Temple and Schur bounds for Mn₃Cu as a three-armed star

Site 1 is Cu²⁺ (s = 1/2); sites 2, 3, 4 are Mn²⁺ (s = 5/2). H = Σ J Sᵢ·Sⱼ over 3 bonds (model values, cm⁻¹):
J = 25 on 1–4
J = 20 on 1–3
J = 16 on 1–2
Bound E(S), the lowest energy of total spin S, and find the ground state's spin.

Bounds are rounded outwards (lower ones down, upper ones up), and the squared elements w and the terms of Schur's sum are rounded up. Errors and differences come from the printed numbers.

With S(…) summing spins, H is H₀ = 20 S₁·S(2,3,4) plus V = −4 S₁·S₂ + 5 S₁·S₄. If S(2,4) and S(2,3,4) have spins a and b, H₀ has Kambe's levels ε = −10 b(b+1) + 10 S(S+1) − 7.5. Piece by piece,
  −4 S₁·S₂ ≥ −4×(1/2)×(5/2) = −5
  5 S₁·S₄ ≥ −5×(1/2)×(5/2 + 1) = −8.75
So V ≥ −5 − 8.75 = −13.75.

By Weyl, a sector's nth level is at least its nth ε − 13.75; ρ is this bound for n = 2. Its first Kambe state has ⟨H⟩ = η ≥ E, where each bond of V adds J × projection factors × the dot product of the groups it joins. V's squared elements w to other states follow from 6j symbols, and only nonzero ones are listed. Temple gives E ≥ η − Σw/(ρ − η) if η < ρ. The Schur complement gives E ≥ L if L < ρ and Σ w/(ε − 13.75 − L) ≤ η − L.

S = 7, 3 multiplets: (a, b) = (5, 15/2) at ε = −85, (4, 13/2) at 65, (5, 13/2) at 65.
  η = −85 − 4×(1/3)×(−17/4) + 5×(1/3)×(−17/4) = −1037/12, between −86.41667 and −86.41666, and ρ = 51.25.
  To (4, 13/2) at 65: w = (−4 − 5)²×2/3 = 54
  To (5, 13/2) at 65: w = (−4 + 5)²×2/9 < 0.22223
  Temple: E ≥ −86.41667 − 54.22223/137.66666 ≥ −86.811.
  Schur: L = −86.81 works, as 54/138.06 + 0.22223/138.06 ≤ 0.39114 + 0.00161 = 0.39275 ≤ 0.39333.

S = 6, 5 multiplets: (a, b) = (4, 13/2) at ε = −75, (5, 13/2) at −75, (3, 11/2) at 55, (4, 11/2) at 55, …
  η = −75 − 4×(4/13)×(−15/4) + 5×(4/13)×(−15/4) = −990/13, between −76.1539 and −76.1538. The lowest ε is degenerate, so Weyl's E ≥ −88.75 stands.

S = 5, 7 multiplets: (a, b) = (3, 11/2) at ε = −65, (4, 11/2) at −65, (5, 11/2) at −65, (2, 9/2) at 45, …
  η = −65 − 4×(3/11)×(−13/4) + 5×(3/11)×(−13/4) = −2899/44, between −65.8864 and −65.8863. The lowest ε is degenerate, so Weyl's E ≥ −78.75 stands.

Diagonalization certifies −86.7720 ≤ E(7) ≤ −86.7719. Errors from that upper end, relative to η − E ≈ −86.41666 + 86.7719 = 0.35524, with Schur and Ritz keeping the lowest Kambe states exactly:
  Weyl: ≥ −98.75 (3372%)
  Temple: ≥ −86.811 (11%)
  1 state: ≥ −86.81 (11%), ≤ −86.41666 (100%)
With the true second level, about 64.98, in place of ρ, Temple's formula would give −86.41666 − 54.22223/151.39666 ≈ −86.7748, an error of 0.82%.

For other spins Weyl gives E(4) ≥ −68.75 from (2, 9/2), E(3) ≥ −58.75 from (1, 7/2), E(2) ≥ −48.75 from (0, 5/2), and no less for the rest. That leaves S = 6 and 7 open. With every sector diagonalized, E(7) ≤ −86.7719 and any other spin has E ≥ −78.2737, so 7 is lowest, by at least 8.4982 cm⁻¹.